Weighted Anderson clusters for the spin-½ Heisenberg J₁–J₂ chain

Each site n ∈ ℤ has a spin Sₙ of length ½ (ħ = 1), and

H = Σₙ [Sₙ·Sₙ₊₁ + 1.5 Sₙ·Sₙ₊₂].

Bound the ground-state energy per site, e, by sharing each coupling among its copies in a finite cluster, equally and then optimally.

Gaps come from the printed, rounded bounds.

If the translates of K add up to H, then e is at least K's lowest level. All bounds are verified and rounded outwards. On S₁S₂S₃, equal shares give

K = (1/2) (S₁·S₂ + S₂·S₃) + (3/2) S₁·S₃.

For total spin ½, with S₁ + S₂ of length 0 or 1, the matrix is [[−3/8, −√3/4], [−√3/4, −7/8]]. The sectors of K begin at −1.125 for total spin ½ (2 multiplets) and 0.625 for 3/2 (1). So e ≥ −1.125.

On S₁…S₅, equal shares give

K = (1/4) (S₁·S₂ + S₂·S₃ + S₃·S₄ + S₄·S₅) + (1/2) (S₁·S₃ + S₂·S₄ + S₃·S₅).

The sectors of K begin at −(4 + √10)/8 ≈ −0.8953 for total spin ½ (5 multiplets), −0.349 for 3/2 (4) and 0.625 for 5/2 (1). So e ≥ −0.896.

The lowest multiplet has ⟨S₁·S₂⟩ = −0.08, ⟨S₂·S₃⟩ = −0.01, ⟨S₃·S₄⟩ = −0.01 and ⟨S₄·S₅⟩ = −0.08; ⟨S₁·S₃⟩ = −0.49, ⟨S₂·S₄⟩ = −0.72 and ⟨S₃·S₅⟩ = −0.49. To first order, moving part of a positive coupling to a copy with a higher mean raises the level. Optimizing and rounding gives

K = 0.18 S₁·S₂ + 0.32 S₂·S₃ + 0.32 S₃·S₄ + 0.18 S₄·S₅ + 0.74 S₁·S₃ + 0.02 S₂·S₄ + 0.74 S₃·S₅.

The sectors of K begin at −0.773 for total spin ½, −0.759 for 3/2 and 0.625 for 5/2. So e ≥ −0.773. This cluster's −0.771 in the table below uses the shares before rounding.

Matrix-product states of bond dimension χ give e ≤ −0.534 (χ = 2), −0.659 (χ = 4), −0.676 (χ = 8), −0.682 (χ = 16) and −0.684 (χ = 32 to 48). The table has each cluster's lower bound with equal shares, that level's total spin, and the bound with optimized shares. A gap is the distance to −0.684 as a fraction of |e| ≈ 0.684.

cluster | states | equal shares | total spin | gap | optimized | gap | time
S₁S₂S₃ | 8 | −1.125 | ½ | 64% | −1.125 | 64% | 0.01 s
S₁…S₄ | 16 | −1.146 | 0 | 68% | −1.125 | 64% | 0.01 s
S₁…S₅ | 32 | −0.896 | ½ | 31% | −0.771 | 13% | 0.01 s
S₁…S₆ | 64 | −0.859 | 0 | 26% | −0.769 | 12% | 0.02 s
S₁…S₇ | 128 | −0.799 | ½ | 17% | −0.761 | 11% | 0.03 s
S₁…S₈ | 256 | −0.832 | 0 | 22% | −0.760 | 11% | 0.1 s
S₁…S₉ | 512 | −0.782 | ½ | 14% | −0.722 | 5.6% | 0.1 s
S₁…S₁₀ | 1024 | −0.782 | 0 | 14% | −0.720 | 5.3% | 0.3 s
S₁…S₁₁ | 2048 | −0.755 | ½ | 10% | −0.716 | 4.7% | 0.5 s
S₁…S₁₂ | 4096 | −0.772 | 0 | 13% | −0.716 | 4.7% | 2 s
S₁…S₁₃ | 8192 | −0.749 | ½ | 9.5% | −0.706 | 3.2% | 2 s
S₁…S₁₄ | 16384 | −0.752 | 0 | 9.9% | −0.704 | 2.9% | 3 s

So −0.704 ≤ e ≤ −0.684. The lower bound comes from the row S₁…S₁₄, by a separate certificate that is not printed. Optimized, S₁…S₉ already beats the −0.749 of 13 spins with equal shares. On S₁…S₁₁ optimizing gains 0.039. With the rest kept equal, reweighting Sₙ·Sₙ₊₁ alone recovers 27% of the unrounded gain; Sₙ·Sₙ₊₂ alone, 60% (separate gains need not add up).

On S₁…S₁₄, the rounded shares below, listed from left to right, prove e ≥ −0.706. This cluster's −0.704 in the table above uses the shares before rounding. At the optimum, some state of the lowest level gives all copies of a term one mean. The means are uncertified.

term | copies' means at equal shares | new shares | common mean at the optimum | trial state
Sₙ·Sₙ₊₁ | −0.32, 0.14, −0.17, 0.08, −0.27, 0.10, −0.16, 0.10, −0.27, 0.08, −0.17, 0.14, −0.32 | 0.01, 0.03, 0.07, 0.09, 0.1, 0.13, 0.14, 0.13, 0.1, 0.09, 0.07, 0.03, 0.01 | −0.047 | −0.055
Sₙ·Sₙ₊₂ | −0.52, −0.59, −0.38, −0.32, −0.40, −0.48, −0.48, −0.40, −0.32, −0.38, −0.59, −0.52 | 0.05, 0.06, 0.13, 0.13, 0.19, 0.19, 0.19, 0.19, 0.13, 0.13, 0.06, 0.05 | −0.438 | −0.420

Periodic rings have the uncertified energies per site −0.6869 for 14 sites (inside [−0.704, −0.684]), −0.6828 for 15 (above) and −0.6991 for 16 (inside).

With coupling J on Sₙ·Sₙ₊₂, the cluster S₁…S₅ has these rounded best shares. The upper bounds use χ ≤ 16.

J | equal-share bound | shares of Sₙ·Sₙ₊₁ | Sₙ·Sₙ₊₂ | e ≥ | e ≤
0.375 | −0.420 | 1/6, 1/3, 1/3, 1/6 | 0.125, 0.125, 0.125 | −0.396 | −0.383
0.75 | −0.490 | 0.15, 0.35, 0.35, 0.15 | 0.35, 0.05, 0.35 | −0.442 | −0.408
2.25 | −1.325 | 0.2, 0.3, 0.3, 0.2 | 1.1, 0.05, 1.1 | −1.150 | −1.004
3 | −1.759 | 0.15, 0.35, 0.35, 0.15 | 1.5, 0, 1.5 | −1.529 | −1.331